Three protons and four neutrons in the 0g9/2 shell with a Gaussian force: bounds on the lowest I = 39/2, T = 1/2 level

Three protons and four neutrons occupy one j = 9/2 orbit, a finite basis of 20 states, as in the simplest model of ⁸⁷Tc on a ⁸⁰Zr core. In MeV,
H = −2 n₀ − 1.31 n₁ − 0.77 n₂ − 0.57 n₃ − 0.41 n₄ − 0.42 n₅ − 0.29 n₆ − 0.45 n₇ − 0.21 n₈ − 0.92 n₉,
where n_J counts the pairs of angular momentum J = 0, …, 9 (isospin 1 for even J, 0 for odd). The pair energies come, scaled and rounded, from an attraction ∝ exp(−r²/μ²) that is the same in all partial waves, with μ = 0.5 in units of the oscillator length. Bound E, the lowest of the four levels with total spin I = 39/2 and isospin T = 1/2.

Bounds are rounded outwards (lower ones down, upper ones up), and the certificate's collected terms down. Gaps and percentages come from the printed numbers.

⟨H⟩ depends only on the mean n_J ≥ 0, so minimizing it under any conditions that every state obeys bounds E from below. There are 7·6/2 = 21 pairs, so E ≥ 21·(−2) = −42. Written as a sum over pairs, T² fixes Y = n₀ + n₂ + n₄ + n₆ + n₈ at T(T + 1)/2 + 3·7·5/8 = 27/2. Likewise I² fixes X = 2 n₁ + 6 n₂ + 12 n₃ + 20 n₄ + 30 n₅ + 42 n₆ + 56 n₇ + 72 n₈ + 90 n₉ at I(I + 1) + 7·5·j(j + 1) = 1599/4 + 3465/4 = 1266. These sum rules give −19.21, at n₀ = 127/24, n₈ = 197/24 and n₉ = 15/2.

The square of the rank-k multipole operator (k = 2, …, 9) can't be negative. Recoupled into pairs, it is G_k = 7 + 2 Σ R_k(J) n_J ≥ 0, with R_k(J) = −10(−1)^J{9/2 9/2 J; 9/2 9/2 k} (a 6j symbol). The isovector one (k ≥ 1) is G′_k = 21 + 2 (Σ_(J even) − 3 Σ_(J odd)) R_k(J) n_J ≥ 0. The SO(5) quasi-spin Casimir gives n₀ = [(7 − v)(19 − v)/4 + t(t + 1) − 3/4]/10 at seniority v and reduced isospin t. State counting allows (v, t) = (7, 1/2), so n₀ = 0.

Of these 18 inequalities the minimum violates seven. Each step imposes the violated one that raises the bound most. Only the closest runners-up are named, and bounds come from the unrounded minima.
1. Imposing n₀ ≤ 0 gives E ≥ −12.97, at n₂ = 127/22, n₈ = 85/11 and n₉ = 15/2. In its place, G₅ (which was −6.9) would give −16.19, G₃ (which was −7.2) would give −16.51 and G′₃ (which was −11) would give −16.63.
2. G′₁ = 21 − (198 n₀ − 570 n₁ + 174 n₂ − 450 n₃ + 118 n₄ − 234 n₅ + 30 n₆ + 78 n₇ − 90 n₈ + 486 n₉)/99 is −18.9 there. Imposing G′₁ ≥ 0 gives E ≥ −12.50, at n₁ ≈ 1.332, n₂ ≈ 3.997, n₈ ≈ 9.503 and n₉ ≈ 6.168. In its place, G′₃ (which was −3.8) would give −12.74 and G₃ (which was −0.18) would give −12.95.
3. G₃ = 7 − (6006 n₀ + 4550 n₁ + 2093 n₂ − 555 n₃ − 2429 n₄ − 2709 n₅ − 1120 n₆ + 1568 n₇ + 2940 n₈ − 1764 n₉)/3003 is −3.48 there. Imposing G₃ ≥ 0 gives E ≥ −12.00, at n₁ ≈ 1.33, n₂ ≈ 2.70, n₆ ≈ 2.85, n₈ ≈ 7.95 and n₉ ≈ 6.17. In its place, G′₂ (which was −4.5) would give −12.10.
4. G′₂ = 21 + (66 n₀ − 174 n₁ + 43 n₂ − 69 n₃ + n₄ + 57 n₅ − 32 n₆ + 96 n₇ − 12 n₈ − 108 n₉)/33 is −8.34 there. Imposing G′₂ ≥ 0 gives E ≥ −11.52, at n₁ ≈ 0.732, n₂ ≈ 3.02, n₄ ≈ 1.24, n₅ ≈ 0.880, n₈ ≈ 9.24 and n₉ ≈ 5.89.
Now all 18 hold. For a certificate, subtract the conditions with rounded multipliers, collect terms, and give all 21 pairs the lowest coefficient:
H ≥ H − 0.9586 (−n₀) − 0.07875 G′₁ − 0.1935 G₃ − 0.06719 G′₂ − 0.5003 (Y − 27/2) − 0.007827 (X − 1266)
≥ 12.2437 − 1.1316 n₀ − 1.1317 n₁ − 1.1316 n₂ − 0.9172 n₃ − 1.1316 n₄ − 1.1316 n₅ − 1.1022 n₆ − 0.9207 n₇ − 1.1316 n₈ − 1.1317 n₉
≥ 12.2437 − 21·1.1317 ≥ −11.53. The unrounded certificate, which isn't printed, proves the stronger −11.52.
Leaving out one group at a time, the linear program falls to −13.11 without seniority, to −12.95 without the G′_k and to −12.10 without the odd-rank G_k, and can spare the even-rank G_k.

Trial states in this sector bound E from above. One of greatest G₂, with n_J ≈ 0, 0.42, 0.70, 0.26, 1.30, 0.81, 3.31, 1.81, 8.18, 4.20, gives E ≤ −9.47. The best I = 39/2, T = 1/2 vector in 10 determinants (10 ms), with n_J ≈ 0, 0.43, 0.71, 0.28, 1.28, 0.71, 3.38, 1.88, 8.14, 4.19, gives E ≤ −9.48. The best vector's excess of 2.05 MeV over −11.53 comes from the certificate's terms (multiplier times value in the unrounded state), led by 0.07875·7.97 for G′₁ (31%), 0.1935·2.36 for G₃ (22%), 0.211·1.88 for n₇ (19%), 0.06719·5.87 for G′₂ (19%) and 0.0295·3.38 for n₆ (5%).

For O of the form a†a†a† (T1) or a†a†a (T2), the three-body terms of O†O + OO† ≥ 0 cancel, which leaves 49 matrix conditions on the n_J, of size ≤ 10. Step 4 violates 16, above all T2 at rank 5/2 and isospin 1/2. That one implies 26 n₀ + 21 n₁ + 16 n₂ − n₃ + 17 n₄ + 3 n₅ + 34 n₆ + 116 n₇ − 25 n₈ − 20 n₉ ≥ 0, where step 4 has −261, and this cut alone gives −11.18. With all 49, a minimum (uncertified) has n_J ≈ 0, 0.46, 1.57, 0.07, 1.05, 0.68, 2.86, 1.48, 8.02, 4.81.
conditions | E ≥ | gap | time
sum rules | −19.21 | 544% | <1 ms
linear program | −11.52 | 114% | 4 ms
+ T1 | −11.52 | 114% | 40 ms
+ T2 | −10.18 | 39% | 0.1 s
Gaps to the upper bound are shares of the 1.79 MeV spread of the pair energies. So −10.18 ≤ E ≤ −9.48 MeV, with the lower bound from the T2 row, whose own certificate isn't printed.

For 7 nucleons and I = 39/2, each isospin has its own value of Y, and so its own two lower bounds and upper bound:
T | levels | linear program | + T1, T2 | E ≤
1/2 | 4 | −11.52 | −10.18 | −9.48
3/2 | 1 | −10.75 | −9.33 | −8.38
This proves that T = 1/2 lies lowest, by at least 0.15 MeV.